Choosing N-representability conditions beyond P, Q and G: 10 electrons in 8 orbitals of vinyl chloride with its H4–C1–C2–Cl dihedral at 135°

Vinyl chloride (C₂H₃Cl, SMILES C=CCl, with its heavy atoms numbered from the left), turned about its C1–C2 bond so that the dihedral H4–C1–C2–Cl is 135° (from 180°). Bond lengths in Å: C1–C2 1.32; C2–Cl 1.72; C2–H6 1.08. We keep 10 electrons in 8 localized RHF/6-31G orbitals, and freeze the other 22. Filled in the mean field: 1 = σ(C2–Cl), 2 = σ(C2–H6), 3 = p(Cl), 4 = p′(Cl), 5 = π(C1–C2). Empty: 6 = π*(C1–C2), 7 = σ*(C2–Cl), 8 = σ*(C2–H6).

H = Σ h_pq E_pq + ½ Σ (pq|rs)(E_pq E_rs − δ_qr E_ps), where E_pq = a_p†a_q + b_p†b_q, and a and b annihilate up and down electrons. Our bounds are for this finite model, defined by these rounded integrals, with h_pq = h_qp, (pq|rs) = (qp|rs) = (rs|pq) and all others zero. Repulsion integrals under 15 were replaced by their mean field. All energies are in millihartree.
h11 = −4532, h22 = −3895, h33 = −3676, h44 = −3683, h55 = −3218, h66 = −3037, h77 = −3697, h88 = −2945, h12 = −142, h13 = −3, h14 = −3, h15 = −54, h17 = −61, h18 = −46, h23 = −35, h24 = 32, h25 = 31, h27 = −143, h28 = −433, h35 = −125, h36 = −30, h38 = −18, h45 = −45, h46 = −24, h56 = 568, h67 = −55, h68 = 62, h78 = −10
(11|11) = 616, (11|22) = 380, (11|33) = 434, (11|44) = 435, (11|55) = 343, (11|66) = 362, (11|77) = 547, (11|88) = 373, (22|22) = 701, (22|33) = 244, (22|44) = 242, (22|55) = 381, (22|66) = 400, (22|77) = 414, (22|88) = 648, (33|33) = 517, (33|44) = 465, (33|55) = 232, (33|66) = 245, (33|77) = 394, (33|88) = 239, (44|44) = 528, (44|55) = 230, (44|66) = 241, (44|77) = 395, (44|88) = 238, (55|55) = 456, (55|66) = 465, (55|77) = 367, (55|88) = 371, (66|66) = 495, (66|77) = 390, (66|88) = 390, (77|77) = 546, (77|88) = 409, (88|88) = 650
(12|12) = 15, (13|13) = 31, (14|14) = 31, (17|17) = 138, (18|18) = 15, (25|25) = 22, (26|26) = 28, (27|27) = 24, (28|28) = 159, (34|34) = 29, (37|37) = 18, (47|47) = 18, (56|56) = 140, (67|67) = 19, (68|68) = 18, (78|78) = 23
(11|12) = 26, (11|27) = 31, (11|28) = 82, (11|35) = 20, (11|56) = −95, (22|17) = 110, (22|18) = 31, (22|35) = 17, (22|36) = −21, (22|38) = 17, (22|56) = −120, (33|17) = −88, (33|27) = 20, (33|28) = 30, (33|36) = 44, (33|38) = −15, (33|46) = 17, (33|56) = −41, (44|17) = −91, (44|27) = 20, (44|28) = 29, (44|36) = 37, (44|46) = 22, (44|56) = −40, (55|17) = 87, (55|28) = 76, (55|36) = −32, (55|46) = −16, (55|78) = −21, (66|17) = 94, (66|28) = 88, (66|36) = −33, (66|46) = −17, (66|78) = −18, (77|12) = 20, (77|17) = 55, (77|27) = 21, (77|28) = 101, (77|35) = 16, (77|56) = −103, (88|17) = 109, (88|18) = 27, (88|35) = 15, (88|36) = −20, (88|38) = 18, (88|56) = −112
(12|27) = 17, (12|28) = 17, (13|37) = −20, (14|47) = −21, (16|67) = 15, (17|28) = 43, (17|36) = −28, (17|56) = −41, (18|78) = 15, (25|26) = −24, (25|68) = −17, (26|58) = −16, (26|68) = 20, (27|78) = 19, (28|56) = −40, (35|56) = −20, (57|67) = −15, (58|68) = −15

How cheaply can we bound the energy E of the lowest singlet to within 1? The variational 2-RDM (two-electron reduced density matrix) lower bound, or bootstrap, is a semidefinite program. Its unknowns are the one- and two-body moments (expectation values), and it minimizes ⟨H⟩ under conditions that the true state meets. The moments that it finds, the minimizer, need not be those of any state. They can be taken real, and averaged over spin rotations. We start with the sum rules ⟨N⟩ = 10, ⟨E_pq N⟩ = 10⟨E_pq⟩ and ⟨S²⟩ = 0, and with ⟨O†O⟩ ≥ 0 for every O that removes two electrons (the P condition), adds two (Q) or moves one (G). At each step we try further conditions, going on to larger ones, up to a limit, if none gains much. We shortlist them by their results, and from that list keep the cheapest that meets the target, or else the cheapest that gains at least nine tenths as much as the best.

For orbital 1, say, α1 = a1†a1, β1 = b1†b1, α1′ = 1 − α1, n1 = E11, m1 = 2 − n1, S1 is its spin, and z1 and s1 project on zero and single occupation. A configuration lists the number of electrons in each orbital. The upper bound comes from a truncated configuration-interaction (CI) trial state, here multireference CISD (up to two electrons moved from 22222000 or 22220200), at −21969.88. Its main configurations, with their weights rounded down, are 22222000 93.2%, 22220200 4.3%, 20222002 0.69%, 02222020 0.64%, 21221101 0.22%, 12221110 0.15%. We build several such states with the help of full CI, which is affordable here, and pick one with a small error. Full CI also guides the search, by showing how much is left to gain. Numbers are computed in floating point unless they are called proved. Proved bounds are rounded outwards. Unproved energies and gains can be off by 1 in their last digit, as we round them so that they add up. Working uses the printed numbers, an expectation value given without working uses the unrounded moments, and a 0 may be a small number rounded.

Step 1. P, Q and G give −21975.04, which leaves a gap of 5.16. We show a few of the moments, rounded, in units of 10⁻⁴. We mostly pick ones that differ a lot from the trial state's, or that a test below depends on.
moment | meaning | trial state | minimizer
z2 | σ(C2–H6) empty | 77 | 109
m2n7 | holes in σ(C2–H6) times electrons in σ*(C2–Cl) | 19 | 106
m2n8 | holes in σ(C2–H6) times electrons in σ*(C2–H6) | 329 | 435
n7n8 | electrons in σ*(C2–Cl) times electrons in σ*(C2–H6) | 12 | 99
E82² | a pair from σ(C2–H6) to σ*(C2–H6) | −1686 | −1906
E87² | a pair from σ*(C2–Cl) to σ*(C2–H6) | 30 | 87
E52E86 | electrons from σ(C2–H6) to π(C1–C2) and from π*(C1–C2) to σ*(C2–H6) | 298 | 414
Against the trial state, the minimizer changes the terms of H that move no electrons by +8.2. Among the others, it saves most on moving a pair from σ(C2–H6) to σ*(C2–H6) (−3.5), then a pair from π(C1–C2) to π*(C1–C2) (−1.4), then two electrons from σ(C2–Cl) and π(C1–C2) to π*(C1–C2) and σ*(C2–Cl) (−1.2).
With K = n6 + n7 + n8 electrons excited, ⟨K(K − 1)⟩/⟨K⟩ would be 1 for double excitations alone. It is 1.05 in the trial state and 1.40 in the minimizer, whose excitations come in larger bunches.

Erdahl's T1 condition is ⟨O†O + OO†⟩ ≥ 0 for any sum O of products of three annihilators. The three-body terms cancel. T2 is like T1, but for products of a creator followed by two annihilators. The negative eigenvalues of the whole T1 matrix, over spin orbitals, add up to −927 in those units, with most weight on products of the orbitals 268 (10%), 568 (9%), 258 (7%) and 278 (5%). Those of T2 add up to −5134, led by 5†28 (4%), 2†56 (4%), 6†28 (3%) and 5†56 (3%).

To find the numbered tests, we scan thousands of simple inequalities at the minimizer, and pick a few that it breaks, favouring short ones with a large estimated gain. For contrast, we sometimes add one that it meets.

(1) This tests the amplitude for moving a pair from σ*(C2–Cl) to σ*(C2–H6) with the T1 operators u = a2a8b8, v = a2a7b7 and w = a5a8b8, writing (u,v) for ⟨u†v + vu†⟩.
(u,u) = ⟨α2α8β8 + α2′α8′β8′⟩ = ⟨α2′ − α2′α8 − α2′β8 + α8β8⟩ = 117 − 111 − 107 + 104 = 3
(v,v) = ⟨α2α7β7 + α2′α7′β7′⟩ = ⟨α2′ − α2′α7 − α2′β7 + α7β7⟩ = 117 − 26 − 27 + 85 = 149
(w,w) = ⟨α5α8β8 + α5′α8′β8′⟩ = ⟨α5′ − α5′α8 − α5′β8 + α8β8⟩ = 503 − 32 − 35 + 104 = 540
(u,v) = ⟨a8†b8†b7a7⟩ = 44
(u,w) = ⟨−a5†a2 + a5†a2α8 + a5†a2β8⟩ = −(−48) + (−9) + (−9) = 30
(v,w) = 0
For O = 12u − 3v − w, (O,O) = 144(3) + 9(149) + 540 − 72(44) − 24(30) + 6(0) = −1575, which is impossible. The trial state gives 1187.

(2) This tests the amplitude for moving two electrons from σ(C2–H6) and π*(C1–C2) to π(C1–C2) and σ*(C2–H6) with the T2 operators u = b2†a2a8 and v = b5†a2a6.
(u,u) = ⟨α2β2′α8 + α2′β2α8′⟩ = ⟨α2′ − α2′β2′ − α2′α8 + β2′α8⟩ = 117 − 109 − 111 + 107 = 4
(v,v) = ⟨α2β5′α6 + α2′β5α6′⟩ = ⟨α2′ − α2′β5′ − α2′α6 + β5′α6⟩ = 117 − 38 − 34 + 489 = 534
(u,v) = ⟨−a8†b5†b2a6⟩ = −106
For O = 6u + v, (O,O) = 36(4) + 534 + 12(−106) = −594, which is impossible. The trial state gives 181. Mixing in 594/775 ≈ 77% of the trial state would repair it, so alone it can close at most that much of the gap.

T2′ extends T2 by letting each of its two squares add its own single annihilators, on any of the same orbitals, to O. Braces limit O to some orbitals. Three sets in braces give the orbitals for each of O's three factors. Doublet or quartet limits O to that spin. We can ask that a few orbitals have a positive reduced density matrix, with only the electron numbers and spins that the other orbitals can complete. Its higher moments are new unknowns, shared with any other condition on those orbitals.
A condition's cost is its number of Lagrange multipliers: one for an equation or inequality, and r(r + 1)/2 for each spin block with r rows, which makes 6304 for P, Q and G. Its least eigenvalue is that of its matrix at the current minimizer, in the moments' units, with a row for each distinct product of operators. Its gain is the rise in the bound when we add it and solve again. A density matrix has a row for each allowed state. Higher moments are chosen to make the least eigenvalue as large as possible, even where kept conditions share them.
To search for good orbitals for a type of condition, we estimate the gains of many choices, solve with up to three of the most promising, and list the best. Other candidates may just take the orbitals of a numbered test. In all we solve with 11 conditions, and list 8.
condition | cost | least eigenvalue | gain
(2) alone | 1 | – | 0.60
(2) with any coefficients | 3 | −15 | 0.61
quartet T1 on {2,3,5,6,7,8} | 210 | −7.5 | 0.09
T1 on {2,5,7,8} | 220 | −17 | 0.52
T1 on {2,5,6,8} | 220 | −32 | 1.78
density matrices of {2,5,8}, {2,6,8} and {2,7,8} | 315 | −1.4 | 0.87
T2 on {2,6,8}†{2,8}{5,6,8} | 681 | −43 | 1.63
T2′ on {2,8}†{2,5,6}{2,5,6,8} | 819 | −47 | 1.87
We keep T1 on {2,5,6,8}, and the gap falls to 3.38.

Step 2. The unit is now 10⁻⁵.
moment | meaning | trial state | minimizer
z2 | σ(C2–H6) empty | 768 | 949
m2n7 | holes in σ(C2–H6) times electrons in σ*(C2–Cl) | 192 | 1112
m2n8 | holes in σ(C2–H6) times electrons in σ*(C2–H6) | 3291 | 3770
n7n8 | electrons in σ*(C2–Cl) times electrons in σ*(C2–H6) | 121 | 978
E82² | a pair from σ(C2–H6) to σ*(C2–H6) | −16859 | −17666
⟨K(K − 1)⟩/⟨K⟩ is 1.34, against 1.05 in the trial state.

The negative eigenvalues of T1 add up to −6992, led by 268 (9%), 567 (7%), 157 (6%) and 128 (6%). Those of T2 add up to −37889, led by 7†28 (3%), 5†28 (3%), 8†17 (2%) and 8†28 (2%).

(3) This tests the amplitude for moving two electrons from σ(C2–H6) and π*(C1–C2) to π(C1–C2) and σ*(C2–H6) with the T2 operators u = b2†a2a8, v = b5†a2a8 and w = b5†a2a6.
(u,u) = ⟨α2β2′α8 + α2′β2α8′⟩ = ⟨α2′ − α2′β2′ − α2′α8 + β2′α8⟩ = 1124 − 949 − 974 + 911 = 112
(v,v) = ⟨α2β5′α8 + α2′β5α8′⟩ = ⟨α2′ − α2′β5′ − α2′α8 + β5′α8⟩ = 1124 − 342 − 974 + 229 = 37
(w,w) = ⟨α2β5′α6 + α2′β5α6′⟩ = ⟨α2′ − α2′β5′ − α2′α6 + β5′α6⟩ = 1124 − 342 − 302 + 4760 = 5240
(u,v) = ⟨b5†b2α2′ − b5†b2α8⟩ = −100 − (−100) = 0
(u,w) = ⟨−a8†b5†b2a6⟩ = −793
(v,w) = ⟨−a8†a6α2′ + a8†a6β5′⟩ = −(−116) + (−373) = −257
For O = 6u + 4v + w, (O,O) = 36(112) + 16(37) + 5240 + 48(0) + 12(−793) + 8(−257) = −1708, which is impossible. The trial state gives 1011. So alone it can close at most 1708/2719 ≈ 63% of the gap.

(4) Let T = S2 + S4 + S5, the spin of σ(C2–H6), p′(Cl) and π(C1–C2), and X = s5 − s2 − s4. If just 5 is singly occupied, X = 1 and a spin is left over, so T² ≥ ¾. Otherwise X ≤ 0. So T² ≥ ¾X.
⟨T² − ¾X⟩ = ⟨(3/2) s2 + (3/2) s4 + 2 S2·S4 + 2 S2·S5 + 2 S4·S5⟩ = (3/2)(351) + (3/2)(51) + 2(−3) + 2(−240) + 2(−33) = 51, so it holds. The trial state gives 216.

(5) This tests the amplitude for moving a pair from σ(C2–Cl) to σ(C2–H6) with the T1 operators u = a2b2a8, v = a1b1a8 and w = a5b5a8.
(u,u) = ⟨α2β2α8 + α2′β2′α8′⟩ = ⟨α8 + α2′β2′ − α2′α8 − β2′α8⟩ = 1031 + 949 − 974 − 911 = 95
(v,v) = ⟨α1β1α8 + α1′β1′α8′⟩ = ⟨α8 + α1′β1′ − α1′α8 − β1′α8⟩ = 1031 + 764 − 165 − 161 = 1469
(w,w) = ⟨α5β5α8 + α5′β5′α8′⟩ = ⟨α8 + α5′β5′ − α5′α8 − β5′α8⟩ = 1031 + 4561 − 207 − 229 = 5156
(u,v) = ⟨a2†b2†b1a1⟩ = 409
(u,w) = ⟨a5†b5†b2a2⟩ = 467
(v,w) = ⟨a5†b5†b1a1⟩ = −120
For O = 12u − 3v − w, (O,O) = 144(95) + 9(1469) + 5156 − 72(409) − 24(467) + 6(−120) = −9319, which is impossible. The trial state gives 11038.

We solve with 26 conditions, and list 12. From a long list like this one we also drop some at random, but never the best of all.
condition | cost | least eigenvalue | gain
(3) alone | 1 | – | 0.06
(5) with any coefficients | 6 | −62 | 0.06
T2 on {2,5}†{2}{6,8} | 46 | −34 | 0.06
T1 on {8}{1,2,5}{1,2,5} | 51 | −71 | 0.08
density matrices of {1,2,8}, {2,5,8} and {2,7,8} | 315 | −10 | 0.29
T2′ on {2,8}†{2,5,6}{2,5,6,8} | 819 | −53 | 0.15
T2′ on {2,8}†{2,6,7}{2,6,7,8} | 819 | −56 | 0.20
density matrix of {2,5,6,8} | 902 | −2.4 | 0.62
density matrices of {1,2,7,8} and {2,5,6,8} | 1804 | −4.7 | 1.04
T2′ on {2,5,6,8}†{2,8}{2,5,6,8} | 1806 | −81 | 0.39
T1 on {1,2,5,6,7,8} | 2695 | −282 | 1.07
quartet T2 on {1,2,6,7,8}†{1,5,6,7,8}{2,5,6,7,8} | 2850 | −256 | 0.85
The last addition has cut the gain of T2′ on {2,8}†{2,5,6}{2,5,6,8} from 1.87 to 0.15. We keep the density matrices of {1,2,7,8} and {2,5,6,8}, and the gap falls to 2.34.

Step 3. The unit is now 10⁻⁴.
moment | meaning | trial state | minimizer
m2n6 | holes in σ(C2–H6) times electrons in π*(C1–C2) | 56 | 86
m2n8 | holes in σ(C2–H6) times electrons in σ*(C2–H6) | 329 | 362
m5n7 | holes in π(C1–C2) times electrons in σ*(C2–Cl) | 46 | 111
n6n7 | electrons in π*(C1–C2) times electrons in σ*(C2–Cl) | 53 | 134
E82² | a pair from σ(C2–H6) to σ*(C2–H6) | −1686 | −1747
⟨K(K − 1)⟩/⟨K⟩ is 1.22, against 1.05 in the trial state.

The negative eigenvalues of T1 add up to −486, led by 268 (8%), 157 (7%), 567 (6%) and 167 (6%). Those of T2 add up to −2501, led by 6†17 (3%), 5†56 (3%), 7†67 (2%) and 6†56 (2%).

(6) This tests the amplitude for moving an electron from π*(C1–C2) to σ*(C2–Cl) with the T1 operators u = a2a6a8, v = a2a5a8 and w = a2a7a8.
(u,u) = ⟨α2α6α8 + α2′α6′α8′⟩ = ⟨α2′ − α2′α6 − α2′α8 + α6α8⟩ = 107 − 21 − 94 + 9 = 1
(v,v) = ⟨α2α5α8 + α2′α5′α8′⟩ = ⟨α8 + α2′α5′ − α2′α8 − α5′α8⟩ = 104 + 8 − 94 − 16 = 2
(w,w) = ⟨α2α7α8 + α2′α7′α8′⟩ = ⟨α2′ − α2′α7 − α2′α8 + α7α8⟩ = 107 − 15 − 94 + 12 = 10
(u,v) = ⟨−a6†a5α2′ + a6†a5α8⟩ = −(−1) + (−1) = 0
(u,w) = ⟨−a7†a6α2′ + a7†a6α8⟩ = −1 + (−9) = −10
(v,w) = ⟨−a7†a5α2′ + a7†a5α8⟩ = −(−2) + 1 = 3
For O = 2u − v + w, (O,O) = 4(1) + 2 + 10 − 4(0) + 4(−10) − 2(3) = −30, which is impossible. The trial state gives 14.8. So alone it can close at most 30/44.8 ≈ 67% of the gap.

We solve with 12 conditions, and list 10.
condition | cost | least eigenvalue | gain
(6) alone | 1 | – | 0.02
T1 on {2}{8}{5,6,7} | 27 | −5.3 | 0.02
density matrices of all pairs | 420 | 0.01 | 0.00
quartet T1 on {1,2,3,5,6,7,8} | 630 | −10 | 0.10
quartet T1 | 1596 | −10 | 0.11
quartet T2 on {1,2,5,6,7,8} | 4095 | −20 | 0.32
T2′ on {1,5,6,7}†{1,6,7}{1,3,5,6,7} | 5131 | −33 | 0.20
T1 on {1,2,3,5,6,7,8} | 6958 | −22 | 0.65
quartet T2 on {1,2,3,5,6,7,8} | 10878 | −24 | 0.64
T1 on {1,2,5,6,7,8}{1,2,5,6,7,8}{2,3,4,5,6,7,8} | 11428 | −23 | 0.74
We keep T1 on {1,2,5,6,7,8}{1,2,5,6,7,8}{2,3,4,5,6,7,8}, and the gap falls to 1.60.

Step 4.
moment | meaning | trial state | minimizer
n7 | electrons in σ*(C2–Cl) | 197 | 220
m2n7 | holes in σ(C2–H6) times electrons in σ*(C2–Cl) | 19 | 46
n6n7 | electrons in π*(C1–C2) times electrons in σ*(C2–Cl) | 53 | 89
E82² | a pair from σ(C2–H6) to σ*(C2–H6) | −1686 | −1737
E71E65 | electrons from σ(C2–Cl) to σ*(C2–Cl) and from π(C1–C2) to π*(C1–C2) | 784 | 867
Against the trial state, the minimizer changes the terms of H that move no electrons by +3.91. Among the others, it saves most on moving a pair from σ(C2–H6) to σ*(C2–H6) (−0.81), then two electrons from σ(C2–Cl) and π(C1–C2) to π*(C1–C2) and σ*(C2–Cl) (−0.68), then a pair from σ(C2–Cl) to σ*(C2–Cl) (−0.65).

The negative eigenvalues of T1 add up to −24, led by 177 (18%), 377 (18%), 366 (14%) and 117 (7%). Those of T2 add up to −506, led by 5†56 (4%), 6†56 (3%), 2†28 (2%) and 7†17 (2%).

We solve with 11 conditions, and list 10.
condition | cost | least eigenvalue | gain
density matrices of all pairs | 420 | −0.01 | 0.00
density matrices of {2,4,5}, {3,4,6}, {3,5,6} and {4,5,8} | 420 | −0.08 | 0.01
quartet T1 | 1596 | 0 | 0.00
T2′ on {1,2,3,5,6}†{1,6,7}{3,6,7} | 3868 | −2.0 | 0.04
T1 on {1,2,3,5,6,7,8} | 6958 | −1.1 | 0.01
T2 on {1,3,5,6,7,8}†{3,5,6,7}{1,3,5,6,7} | 12270 | −3.6 | 0.06
all of T1 | 15792 | −2.9 | 0.13
quartet T2 | 25200 | −4.6 | 0.28
T2′ on {1,2,3,5,6,7} | 30201 | −6.8 | 0.19
T2′ on {1,2,3,4,5,6,7,8}†{1,2,6,7,8}{2,3,5,6,7,8} | 80776 | −11 | 0.78
We keep T2′ on {1,2,3,4,5,6,7,8}†{1,2,6,7,8}{2,3,5,6,7,8}, and the gap falls to 0.82.

These four additions cost 94228, and meet the target. Leaving out each addition in turn would lose 0.00, 0.00, 0.01 and 0.78. So T1 on {1,2,5,6,7,8}{1,2,5,6,7,8}{2,3,4,5,6,7,8}, the costliest that the target can spare, could now be dropped, which would save 11428 and leave a gap of 0.83. For comparison, P, Q and G would leave 1.57 with all of T1 at a cost of 15792, or 0.71 with all of T2′ at a cost of 164856.

For the conditions that we kept, the Lagrange multipliers write H as a constant plus terms with nonnegative expectation values (a sum-of-squares certificate, too long to print). Rounding them and the trial state, checking in exact arithmetic and rounding the result outwards proves −21970.70 ≤ E ≤ −21969.87.
Evaluating the certificate in the trial state shows where the remaining gap is, rounded so as to add up: 0.04 in P, 0.03 in Q, 0.19 in G, 0.01 in T1 on {1,2,5,6,7,8}{1,2,5,6,7,8}{2,3,4,5,6,7,8} and 0.55 in T2′ on {1,2,3,4,5,6,7,8}†{1,2,6,7,8}{2,3,5,6,7,8}. The other conditions have under 0.01 each. Full CI gives −21970.51, so 0.63 of the gap is the trial state's own error.